A bulk donor with spin–orbit coupling along one axis, in a Zeeman field

In effective atomic units, H = ½p² + 0.4σ_yp_z − ½σ_z − 1/r, with Pauli matrices σ. Enclose E, the lowest level with L_z = m = 0 and even parity under z → −z combined with σ_z, in the 3D continuum.

Bounds, including intermediate ones, are rounded outwards (lower ones down, upper ones up), and each ε up to which W ≥ 0 is proved is rounded down. Gaps and percentages come from the printed numbers.

Without the attraction, H₀ has the lowest band ½p² − √((0.4p_z)² + 0.5²). At its minimum the spin lies along the field, and the energy is E₀ = −0.5.

Absorbing the coupling into a matrix gauge field costs at most 0.16/2, so the diamagnetic inequality gives E ≥ −0.5 − 0.08 − 0.5 = −1.08. Giving 0.385p² to the attraction puts its lowest level in this sector, n = 1, at −0.5/0.77. Then the band of H₀ − 0.385p² starts at −0.4²/0.46 − 0.23·0.5²/0.32 ≥ −0.5276. Together, E ≥ −1.1770. From above, the trial function e^(−λr) with nℓ, spin = 1s, ↑ has ⟨H⟩ = 0.5λ² − λ − 0.5, and λ = 1 gives E ≤ −1.

To prove E ≥ ε, show that H − ε has no negative eigenvalue. For a share t of the kinetic energy, write H − ε = [t(p² + λ²)/2 − 1/r] + W. The bracket is diagonal in the Sturmians, which are Coulomb functions with the common exponent λ and ⟨1/r⟩ = 1. Its entries are tλn − 1, with n = radial nodes + ℓ + 1, so only the first few are negative. If W ≥ 0, then W ≥ WP(PWP)⁻¹PW for any projector P (Aronszajn), and with P on a few Sturmians that leaves a finite matrix. For one function φ, with w = ⟨s, Wφ⟩ on each Sturmian s, the determinant changes sign, so that one negative eigenvalue is lifted, if ⟨φ, Wφ⟩ + Σw²/(tλn − 1) < 0. Sturmians left out of a table have w = 0.

Take t = 0.75, λ = 1.2 and ε = −1.061. Then the band of H₀ − 0.375p² starts at −0.4²/0.5 − 0.25·0.5²/0.32 ≥ −0.51532. That is at least ε + tλ²/2 = −0.521, so W ≥ 0. For the single Sturmian φ with nℓ, spin = 1s, ↑,
  Wφ = [0.3/r + 0.341 + 0.4σ_yp_z − ½σ_z]φ.
The table has each operator's element between s and φ at λ = 1. By scaling, w is their sum with the weights 0.341/1.2 ≈ 0.28417, 0.4 and −0.5/1.2 ≈ −0.41667, plus 0.3 for s = φ.
s (nℓ, spin) | overlap | σ_yp_z | σ_z | w | tλn − 1 | w²/(tλn − 1)
1s, ↑ | 1 | 0 | 1 | 0.1675 | −0.1 | −0.2806
2s, ↑ | −√2/2 | 0 | −√2/2 | 0.09369 | 0.8 | 0.01097
2p, ↓ | 0 | −√2/2 | 0 | −0.2828 | 0.8 | 0.09997
The last column and ⟨φ, Wφ⟩ = 0.1675 add up to −0.0022 < 0. That lifts the bracket's only negative entry, so E ≥ −1.061.

A mixture φ = Σ c·s does better, at t = 0.72, λ = 1.2 and ε = −1.032. Then the band of H₀ − 0.36p² starts at −0.4²/0.56 − 0.28·0.5²/0.32 = −113/224. That covers ε + tλ²/2 = −0.5136. With ⟨X⟩ for ⟨s, Xφ⟩ at λ = 1.2,
  w = ⟨s, Wφ⟩ = 0.336·n·c + 0.312⟨1⟩ + 0.4⟨σ_yp_z⟩ − 0.5⟨σ_z⟩.
s (nℓ, spin) | c | ⟨1⟩ | ⟨σ_yp_z⟩ | ⟨σ_z⟩ | w | tλn − 1 | w²/(tλn − 1)
1s, ↑ | 10 | 8.923 | −0.7071 | 8.923 | 1.400 | −0.136 | −14.41
2s, ↑ | −1 | −7.559 | 0 | −7.559 | 0.7491 | 0.728 | 0.7708
2p, ↓ | 1 | 1.6667 | −7.0711 | −1.6667 | −0.8031 | 0.728 | 0.8859
3s, ↑ | 0 | 1.0206 | 0.40825 | 1.0206 | −0.02857 | 1.592 | 5.1e-4
3p, ↓ | 0 | −0.8333 | 1.000 | 0.8333 | −0.2766 | 1.592 | 0.048
3d, ↑ | 0 | 0 | 1.1547 | 0 | 0.4619 | 1.592 | 0.1340
Here Σ cw = 12.45 and the last column sums to −12.57. Their total is negative, so E ≥ −1.032.

Now P takes all Sturmians with n ≤ N. The upper bound is Rayleigh–Ritz's in the same shells, with its own λ, and both are checked in interval arithmetic.
N | functions | λ | t | lower | upper | gap/binding | seconds, given λ
1 | 1 | 1.2 | 0.75 | −1.061 | −1.000 | 0.12 | 0.009
2 | 3 | 1.2 | 0.72 | −1.03077 | −1.0289 | 0.0035 | 0.009
3 | 6 | 1.2 | 0.72 | −1.030404 | −1.030321 | 1.6e-4 | 0.009
5 | 15 | 1.2 | 0.72 | −1.030366966 | −1.030366872 | 1.8e-7 | 0.009
The binding energy obeys 0.530366872 ≤ E₀ − E ≤ 0.530366966, and relative gaps use its lower end. The earlier lower bounds fall short of the best upper one by 9.4% (diamagnetic inequality), 28% (shared kinetic energy), 5.8% (one-function projection) and 0.31% (mixture).

Perturbation theory from −1/2 adds −0.5 at first order, and −0.08 (ℓ = 1) at second order. Its total, −1.0800, is below the best lower bound by 9.4% of the binding energy.

At N = 3 and λ = 1.2, a small t leaves more Sturmians with tλn < 1, and a large t makes W ≥ 0 fail sooner:
t | 1/(tλ) | W ≥ 0 is proved up to ε = | lower
0.07 | 11.9 | −0.5504 | none found
0.2 | 4.17 | −0.6440 | none found
0.4 | 2.08 | −0.7880 | −1.03060
0.72 | 1.16 | −1.0229 | −1.030404
0.85 | 0.980 | −1.2626 | −1.263

The best Ritz function's moments (uncertified), with the first trial's in brackets, are ⟨1/r⟩ ≈ 1.03 (1.00), ⟨r⟩ ≈ 1.44 (1.50), ⟨σ_yp_z⟩ ≈ −0.160 (0) and ⟨σ_z⟩ ≈ 0.963 (1.00). The weights of ℓ = 0, 1 and 2 are 0.9798, 0.0187 and 0.0015.

Other levels, bounded the same way:
sector | level | lower | upper | level − E ≥ | ≤
m = 0, odd parity | 1 | −0.66271 | −0.66270 | 0.36765 | 0.36767
m = 1, even parity | 1 | −0.63291 | −0.63290 | 0.39745 | 0.39747
m = 1, odd parity | 1 | −0.56492 | −0.56491 | 0.46544 | 0.46546

Varying the Zeeman field:
Zeeman field | E₀ | binding at least | at most
0 | −0.08 | 0.49999 | 0.50001
0.25 | −0.25 | 0.54399 | 0.54400
0.5 | −0.5 | 0.53036 | 0.53037
1 | −1 | 0.51887 | 0.51888
2 | −2 | 0.51084 | 0.51085
So the binding energy isn't monotonic in it.